Ground state of 3 logarithmic charges on the interval (−2, 3) beside 3 fixed charges

3 classical unit charges move on the interval (−2, 3), with the pair energy −ln|x − x′|. Each also has the energy U(x) = −(3/2) ln|x + 2| − (1/2) ln|x| − 3 ln|x − 3|, from a charge 3/2 fixed at −2, a charge 1/2 fixed at 0 and a charge 3 fixed at 3. Find the lowest energy E₀, and how many charges lie on each side of 0.

Bounds, including the cost of any other n, are rounded outwards (lower ones down, upper ones up). Gaps come from the printed bounds.

With the order fixed, and the number n of charges left of 0, every term is convex, so the energy lies above its tangent plane and a stationary point is that sector's minimum. Following Stieltjes, let y = Π(x − x_i). The force on x_i from the other mobile charges is y″/(2y′), and must equal U′ = −(3/2)/(x + 2) − (1/2)/x − 3/(x − 3). So (x³ − x² − 6x)y″ + (10x² + 2x − 6)y′ vanishes at all 3 zeros of y, and is a multiple of y. The leading power fixes the factor as 36x + λ, with λ still free.

Moving 36xy to the left leaves a tridiagonal eigenvalue problem for λ:
1 ↦ −36x
x ↦ −26x² + 2x − 6
x² ↦ −14x³ + 2x² − 24x
x³ ↦ −54x²
The leading minors of λ minus this matrix, by the three-term recursion, are
λ
λ² − 2λ − 216
λ³ − 4λ² − 836λ + 432
λ⁴ − 4λ³ − 1592λ² + 1944λ + 163296

The last has 4 real roots. Each gives a y with a different n, as isolating its zeros in interval arithmetic shows, so every sector is covered. Σx and E use the unrounded zeros.
λ | Σx | zeros | n | E, at least
−37.113 | −2.651 | −1.541, −0.883, −0.227 | 3 | −10.8264
−9.953 | −0.711 | −1.42, −0.577, 1.287 | 2 | −12.868061
11.047 | 0.789 | −1.259, 0.503, 1.545 | 1 | −12.6701
40.019 | 2.859 | 0.201, 0.885, 1.772 | 0 | −10.0900
Each sector attains its E, so −12.868061 ≤ E₀ ≤ −12.868060, with n = 2. Any other n costs at least 0.19 more. For n = 2, y ≈ x³ + 0.7109x² − 1.750x − 1.055.

Cluster bounds, for comparison. Averaging over all subsets of m charges, E is 6/(m(m − 1)) times the mean energy of a subset in the weaker field tU, with t = (m − 1)/2. The same equation gives a subset's minimum. The last column is the gap per pair, relative to the unit coupling.
m | t | best positions | minimum | factor | lower bound | gap
2 | 1/2 | −1.225, 1.225 | −4.70682 | 3 | −14.121 | 42%